Proving Temple's hypothesis for ¹A′, ³A′ and ³A″ in BLiH⁷⁺ (isosceles triangle with apex angle 90°, R = 0.8 bohr)

Two electrons move in the continuum around fixed nuclei: B and Li are each a distance R from H, at an angle of 90°, where R = 0.8. In atomic units Ĥ = h₁ + h₂ + 1/r₁₂, with h = −∇²/2 − 5/r_B − 1/r_H − 3/r_Li. Energies omit the nuclear repulsion, 3/0.8 + 5/0.8 + 15/1.1314 ≈ 23.258. The point group is Cs, with B at (0.44, 0, 0), H at (−0.20, −0.48, 0) and Li at (−0.68, 0.16, 0). In each of the sectors ¹A′ (totally symmetric), ³A′ and ³A″ (transforming like z), the levels are E₀ ≤ E₁ ≤ …, with each multiplet counted once. How much repulsion must a bound on E₁ keep for Temple's inequality to bound E₀?

Bounds are rounded outwards (lower ones and ρ down, upper ones up). Gaps and widths come from the printed numbers, and the gaps are rounded up.

For a normalized ψ of K symmetrized correlated Gaussians, λ = ⟨Ĥ⟩ is an upper bound and r = (Ĥ − λ)ψ is the residual. If λ < ρ ≤ E₁, then (Ĥ − E₀)(Ĥ − ρ) ≥ 0, which gives Temple's E₀ ≥ λ − ‖r‖²/(ρ − λ). Even with half its kinetic energy, h is certified to stay above −32. So with T the electrons' kinetic energy and any s > 0, Ĥ + c ≥ (T + s)/2 for c = 64 + s/2. Dividing the product by Ĥ + c discounts the residual's short wavelengths, and gives the weighted bound E₀ ≥ λ − μ(ρ + c)/(ρ − λ) for a certified μ ≥ 2⟨r|(T + s)⁻¹|r⟩. Both norms are rounded up far enough to cover the rounding of λ.

The states of h below −1.97 are counted by the eigenvalues above 1 of its Birman–Schwinger kernel. Expanding that in 1950 Sturmians, with a bound on the rest, shows that eigenvalue number 30 is at most 0.972, so there are only 29: 19×a′ + 10×a″. Gaussian orbitals |i⟩ approximate those, and 4×a′ + 2×a″ more, marked °, allow for correlation. Bounds on their residuals prove h ≥ Σ eᵢ|i⟩⟨i| − 1.97(1 − P), where P projects on all 35. These are the main ones used below, with their radius about the centre of charge, their mean inverse distance from each kind of centre (which shows where they sit) and their e:

orbital | √⟨r²⟩ | ⟨1/r_B⟩ | ⟨1/r_H⟩ | ⟨1/r_Li⟩ | e
1a′ | 0.543 | 4.96 | 1.29 | 0.91 | −16.484
2a′ | 0.762 | 1.16 | 1.48 | 2.91 | −10.340
3a′ | 0.886 | 1.34 | 1.82 | 1.16 | −7.120
1a″ | 0.941 | 1.35 | 1.10 | 0.95 | −6.621
4a′ | 0.97 | 1.41 | 1.09 | 1.47 | −5.872
6a′ | 1.3 | 0.97 | 1.06 | 1.00 | −4.624
2a″ | 1.3 | 0.93 | 0.86 | 1.00 | −4.469
7a′ | 1.6 | 0.74 | 0.74 | 0.98 | −4.300
3a″ | 1.5 | 0.78 | 0.82 | 0.71 | −3.840
9a′ | 1.9 | 0.70 | 0.78 | 0.61 | −3.506
4a″ | 2.0 | 0.70 | 0.63 | 0.57 | −3.384
10a′ | 2.2 | 0.67 | 0.60 | 0.66 | −3.008
5a″ | 2.0 | 0.60 | 0.57 | 0.62 | −2.633
7a″ | 2.5 | 0.53 | 0.50 | 0.54 | −2.486
19a′ | 3.3 | 0.43 | 0.46 | 0.39 | −2.094
11a″° | 1.5 | 1.36 | 1.05 | 1.31 | −0.748
23a′° | 1.6 | 1.79 | 1.38 | 1.05 | −0.220

Without repulsion a configuration has its bare energy, the sum of its e. A state with an electron outside P is only known to lie above −16.484 − 1.97 = −18.454, a ceiling on every bound from these orbitals. Bazley's projection restores part of the repulsion: by Cauchy–Schwarz, 1/r₁₂ is at least the operator that is (Q r₁₂ Q)⁻¹ on a set Q of configurations and 0 elsewhere, so that replacement lowers every level. A bound is set either by an eigenvalue of the matrix inside Q or by something left outside. Q starts from the lowest two configurations. Each later step adds the lowest one outside if that holds the bound down, and otherwise the one that gains most at that step. The first few give a certificate: with their bare energies D on a diagonal and a rounded matrix M ≥ Q r₁₂ Q, completing squares in D + M⁻¹ − x leaves as many negative ones as there are eigenvalues below x. That is done with the exact M⁻¹ and shown rounded, without terms under 0.0005, and rounding M and x can leave it a little below the table's row for the same configurations. The conclusions use each table's last row, and not these short certificates. Each table also shows how far below λ the two bounds on E₀ fall with that ρ, rounded up.

¹A′ has 23·24/2 (a′⊗a′) + 12·13/2 (a″⊗a″) = 354 configurations. With K = 256 (24 s), λ = −30.0028465, ‖r‖² = 2.46, s = 20, c = 74 and μ = 4.37×10⁻⁶.

added to Q | its bare energy | ρ set by | ρ | ρ − λ | Temple gap | weighted gap
nothing |  | 1a′ 2a′ | −26.824 | 3.1788465 | 0.774 | 0.0000649
(1a′)² | −16.484 − 16.484 = −32.968 | 1a′ 2a′ | −26.824 | 3.1788465 | 0.774 | 0.0000649
1a′ 2a′ | −16.484 − 10.340 = −26.824 | Q's matrix | −25.852 | 4.1508465 | 0.593 | 0.0000507
1a′ 4a′ | −16.484 − 5.872 = −22.356 | Q's matrix | −25.812 | 4.1908465 | 0.587 | 0.0000503
1a′ 7a′ | −16.484 − 4.300 = −20.784 | Q's matrix | −25.803 | 4.1998465 | 0.586 | 0.0000502
(2a′)² | −10.340 − 10.340 = −20.680 | Q's matrix | −25.795 | 4.2078465 | 0.585 | 0.0000501
1a′ 10a′ | −16.484 − 3.008 = −19.492 | Q's matrix | −25.789 | 4.2138465 | 0.584 | 0.0000500
all 354 |  | Q's matrix | −25.729 | 4.2738465 | 0.576 | 0.0000494

Dropping the repulsion already gives ρ > λ. For the first three, with x = −25.814:

rows of M | rows of M⁻¹, to four decimals | diagonal of D + M⁻¹ − x
0.445  −0.095  −0.030 | 2.3047  0.2315  0.1201 | −4.8493
−0.095  1.059  −0.218 | 0.2315  1.0121  0.2285 | 0.0021
−0.030  −0.218  0.996 | 0.1201  0.2285  1.0576 | 4.5156

The quadratic form is about −4.849(v₁ − 0.048v₂ − 0.025v₃)² + 4.519(v₃ + 0.052v₂)² + 0.0010v₂². Outside Q nothing is below 1a′ 3a′ at −23.604, so E₁ ≥ −25.814, against the table's −25.812.

³A′ has 23·22/2 (a′⊗a′) + 12·11/2 (a″⊗a″) = 319 configurations. With K = 256 (27 s), λ = −25.792984, ‖r‖² = 2.38, s = 20, c = 74 and μ = 1.38×10⁻⁵.

added to Q | its bare energy | ρ set by | ρ | ρ − λ | Temple gap | weighted gap
nothing |  | 1a′ 3a′ | −23.604 | 2.188984 | 1.09 | 0.000318
1a′ 2a′ | −16.484 − 10.340 = −26.824 | 1a′ 3a′ | −23.604 | 2.188984 | 1.09 | 0.000318
1a′ 3a′ | −16.484 − 7.120 = −23.604 | Q's matrix | −22.587 | 3.205984 | 0.743 | 0.000222
1a′ 9a′ | −16.484 − 3.506 = −19.990 | Q's matrix | −22.566 | 3.226984 | 0.738 | 0.000220
1a′ 6a′ | −16.484 − 4.624 = −21.108 | Q's matrix | −22.554 | 3.238984 | 0.735 | 0.000220
1a′ 23a′° | −16.484 − 0.220 = −16.704 | Q's matrix | −22.546 | 3.246984 | 0.733 | 0.000219
1a′ 19a′ | −16.484 − 2.094 = −18.578 | Q's matrix | −22.534 | 3.258984 | 0.731 | 0.000218
all 319 |  | Q's matrix | −22.480 | 3.312984 | 0.719 | 0.000215

Dropping the repulsion already gives ρ > λ. For the first three, with x = −22.568:

rows of M | rows of M⁻¹, to four decimals | diagonal of D + M⁻¹ − x
1.102  −0.068  0.006 | 0.9113  0.0636  0.0043 | −3.3447
−0.068  0.989  −0.210 | 0.0636  1.0406  0.1182 | 0.0046
0.006  −0.210  1.846 | 0.0043  0.1182  0.5551 | 3.1331

The quadratic form is about −3.345(v₁ − 0.019v₂ − 0.001v₃)² + 3.133(v₃ + 0.038v₂)² + 0.0013v₂². Outside Q nothing is below 1a′ 4a′ at −22.356, so E₁ ≥ −22.568, against the table's −22.566.

³A″ has 23·12 (a′⊗a″) = 276 configurations. With K = 256 (40 s), λ = −21.92259, ‖r‖² = 4.19, s = 20, c = 74 and μ = 5.44×10⁻⁵.

added to Q | its bare energy | ρ set by | ρ | ρ − λ | Temple gap | weighted gap
nothing |  | 1a′ 2a″ | −20.953 | 0.96959 | 4.33 | 0.00298
1a′ 1a″ | −16.484 − 6.621 = −23.105 | 1a′ 2a″ | −20.953 | 0.96959 | 4.33 | 0.00298
1a′ 2a″ | −16.484 − 4.469 = −20.953 | 1a′ 3a″ | −20.324 | 1.59859 | 2.63 | 0.00183
1a′ 3a″ | −16.484 − 3.840 = −20.324 | Q's matrix | −20.201 | 1.72159 | 2.44 | 0.00170
1a′ 7a″ | −16.484 − 2.486 = −18.970 | Q's matrix | −20.184 | 1.73859 | 2.41 | 0.00169
1a′ 11a″° | −16.484 − 0.748 = −17.232 | Q's matrix | −20.163 | 1.75959 | 2.39 | 0.00167
1a′ 5a″ | −16.484 − 2.633 = −19.117 | Q's matrix | −20.155 | 1.76759 | 2.38 | 0.00166
all 276 |  | Q's matrix | −20.127 | 1.79559 | 2.34 | 0.00164

Dropping the repulsion already gives ρ > λ. For the first three, with x = −20.202:

rows of M | rows of M⁻¹, to four decimals | diagonal of D + M⁻¹ − x
0.983  −0.178  −0.009 | 1.0417  0.1344  0.0072 | −1.8613
−0.178  1.380  −0.010 | 0.1344  0.7420  0.0058 | −0.0090
−0.009  −0.010  1.490 | 0.0072  0.0058  0.6712 | 0.5492

The quadratic form is about −1.861(v₁ − 0.072v₂ − 0.004v₃)² + 0.549(v₃ + 0.011v₂)² + 0.0007v₂². Outside Q nothing is below 1a′ 4a″ at −19.868, so E₁ ≥ −20.202, against the table's −20.201.

Below, E₀ is enclosed by λ and the smallest gap. Separate Ritz calculations bound E₁ from above. The width of E₀'s enclosure is given relative to the ionization energy (the ion's ground energy, from a separate trial function, less this level's upper bound: −16.459 + 30.002 = 13.543 for ¹A′, −16.459 + 25.792 = 9.333 for ³A′, −16.459 + 21.922 = 5.463 for ³A″).

sector | leading configurations of E₀ → E₁ (uncertified) | E₀ | width | E₁ | E₁ − E₀
¹A′ | (1a′)² (98%) → 1a′ 2a′ (98%) | [−30.0028959, −30.0028465] | 0.00036% | [−25.729, −25.633] | [4.273, 4.370]
³A′ | 1a′ 2a′ (over 99%) → 1a′ 3a′ (98%) | [−25.793199, −25.792984] | 0.0023% | [−22.48, −22.420] | [3.312, 3.374]
³A″ | 1a′ 1a″ (98%) → 1a′ 2a″ (97%) | [−21.92423, −21.92259] | 0.030% | [−20.127, −20.066] | [1.795, 1.859]

The second Ritz value of ψ's Gaussians, −25.628 in ¹A′, −22.288 in ³A′ and −20.055 in ³A″, is above E₁ and would be a false ρ. The lowest triplet is ³A′, as the same methods give ³A″ ≥ −21.92423.